Forces and potentials from energy bounds for ¹A′ and ³A′ in BeLiHe⁷⁺ (isosceles triangle with apex angle 120°, R = 0.8 bohr)

Two electrons move in the continuum around fixed nuclei: Li and He are each a distance R from Be, at an angle of 120°, where R = 0.8. In atomic units Ĥ = h₁ + h₂ + 1/r₁₂, with h = −∇²/2 − 3/r_Li − 4/r_Be − 2/r_He. Energies omit the nuclear repulsion, 8/0.8 + 12/0.8 + 6/1.3856 ≈ 29.330. The point group is Cs, with Li at (0.64, 0, 0), Be at (−0.14, −0.19, 0) and He at (−0.69, 0.38, 0). In each of the sectors ¹A′ (totally symmetric) and ³A′, the levels are E₀ ≤ E₁ ≤ …, with each multiplet counted once. What does an enclosure of E₀ prove about the exact state?

Bounds are rounded outwards (lower ones and ρ down, upper ones up), and the factor 2λ + 2c − s is rounded up. Relative widths come from the printed numbers.

Certified lower bounds on the levels of h include −14.470 (1a′), −9.985 (2a′), −7.933 (3a′) and −6.060 (4a′). Their sums bound the levels of Ĥ, as the repulsion is positive. Bazley's projection, 1/r₁₂ ≥ (Q r₁₂ Q)⁻¹ with Q spanned by the pairs of 25 orbitals, restores part of it:

sector | some low configurations without repulsion | Bazley's E₀ ≥ | Bazley's E₁ ≥
¹A′ | (1a′)² −28.940, 1a′ 2a′ −24.455, 1a′ 3a′ −22.403 | −26.864 | −22.889
³A′ | 1a′ 2a′ −24.455, 1a′ 3a′ −22.403, 1a′ 4a′ −20.530 | −23.301 | −21.292

A normalized ψ of K correlated Gaussians has λ = ⟨Ĥ⟩ and r = (Ĥ − λ)ψ. Even with half its kinetic energy, h is certified to stay above −24. So with T the electrons' kinetic energy and any s > 0, Ĥ + c ≥ (T + s)/2 for c = 48 + s/2. Given ρ ≤ E₁ and μ ≥ ⟨r|(Ĥ + c)⁻¹|r⟩, the weighted Temple inequality bounds λ − E₀ by ε = μ(ρ + c)/(ρ − λ). Where Bazley's bound on E₀ is closer, ε is the distance to that. The part χ of ψ orthogonal to the exact state lies above ρ and has ⟨χ|Ĥ − E₀|χ⟩ ≤ ε, so ‖χ‖² ≤ b = ε/(ρ − λ) and ⟨χ|T|χ⟩ ≤ τ = 2ε + (2λ + 2c − s)b. By hydrogen's inequality ⟨χ|1/r|χ⟩ ≤ ‖χ‖‖∇χ‖, its 1/r₁₂ is at most √(bτ), and its Σ1/r over both electrons twice that. For an operator A ≥ 0, √⟨A⟩ obeys the triangle inequality, so the exact mean lies between the two values (√⟨ψ|A|ψ⟩ ± √⟨χ|A|χ⟩)², once the larger is divided by 1 − b. Each step is rounded outwards, with μ covering the rounding of λ, and each ± has one more unit in its last digit for the rounding of the root before it.

¹A′ has ρ = −22.889, s = 10 and c = 53. Some smaller bases give:

K | λ | μ | ε | b | τ | √(T in ψ) ± √τ | exact T
32 | −26.6863 | 0.00997 | 0.0791 | 0.0209 | 1.05 | 3.67 ± 1.04 | [6, 23]
64 | −26.6898 | 0.00167 | 0.0133 | 0.00350 | 0.176 | 3.673 ± 0.421 | [10.5, 16.9]
128 | −26.69046 | 0.000155 | 0.00123 | 0.000324 | 0.0163 | 3.673 ± 0.129 | [12.5, 14.5]

At K = 256 (46 s), λ = −26.690509 and μ = 1.83×10⁻⁵. Rounding up, ε = 0.000145, b = 0.000145/3.801509 = 3.82×10⁻⁵, τ = 2·0.000145 + 42.62·3.82×10⁻⁵ = 0.00192 and √(bτ) = 0.000271.

A | mean in ψ | its root ± √(bound in χ) | exact mean | relative width
T | 13.49364 | 3.6734 ± 0.0440 | [13.17, 13.82] | 4.8%
1/r₁₂ | 2.07985 | 1.4422 ± 0.0166 | [2.032, 2.129] | 4.7%
Σ1/r_Li | 3.11264 | 1.7643 ± 0.0234 | [3.03, 3.20] | 5.5%
Σ1/r_Be | 6.99130 | 2.6441 ± 0.0234 | [6.86, 7.12] | 3.7%
Σ1/r_He | 2.48044 | 1.5749 ± 0.0234 | [2.40, 2.56] | 6.5%

³A′ has ρ = −21.292, s = 10 and c = 53. Some smaller bases give:

K | λ | μ | ε | b | τ | √(T in ψ) ± √τ | exact T
32 | −23.263 | 0.0148 | 0.038 | 0.0193 | 1.04 | 3.82 ± 1.03 | [7, 24]
64 | −23.2693 | 0.00207 | 0.0317 | 0.0161 | 0.860 | 3.820 ± 0.929 | [8, 23]
128 | −23.27009 | 0.000234 | 0.00376 | 0.00191 | 0.102 | 3.820 ± 0.321 | [12.2, 17.2]

At K = 256 (42 s), λ = −23.270175 and μ = 3.25×10⁻⁵. Rounding up, ε = 0.000521, b = 0.000521/1.978175 = 0.000264, τ = 2·0.000521 + 49.46·0.000264 = 0.0141 and √(bτ) = 0.00193.

A | mean in ψ | its root ± √(bound in χ) | exact mean | relative width
T | 14.5958 | 3.820 ± 0.120 | [13.6, 15.6] | 14%
1/r₁₂ | 1.15036 | 1.0725 ± 0.0441 | [1.05, 1.25] | 17%
Σ1/r_Li | 4.43580 | 2.1061 ± 0.0623 | [4.17, 4.71] | 12%
Σ1/r_Be | 5.32368 | 2.3073 ± 0.0623 | [5.04, 5.62] | 11%
Σ1/r_He | 2.20715 | 1.4856 ± 0.0623 | [2.02, 2.40] | 17%

The total energy E is E₀ ∈ [λ − ε, λ] plus the centres' own [29.3301, 29.3302]. The virial theorem gives the force on a uniform stretch, −R dE/dR = E + ⟨T⟩:

state | E | E + ⟨T⟩ | dE/dR | the frame tends to
¹A′ | [2.6394, 2.6397] | [15.8094, 16.4597] | [−20.58, −19.76] | expand
³A′ | [6.0594, 6.0601] | [19.6594, 21.6601] | [−27.1, −24.5] | expand

The exact means are ordered (with overlapping ones in braces) as follows.
T: {¹A′, ³A′}
1/r₁₂: ³A′ < ¹A′
Σ1/r_Li: ¹A′ < ³A′
Σ1/r_Be: ³A′ < ¹A′
Σ1/r_He: {³A′, ¹A′}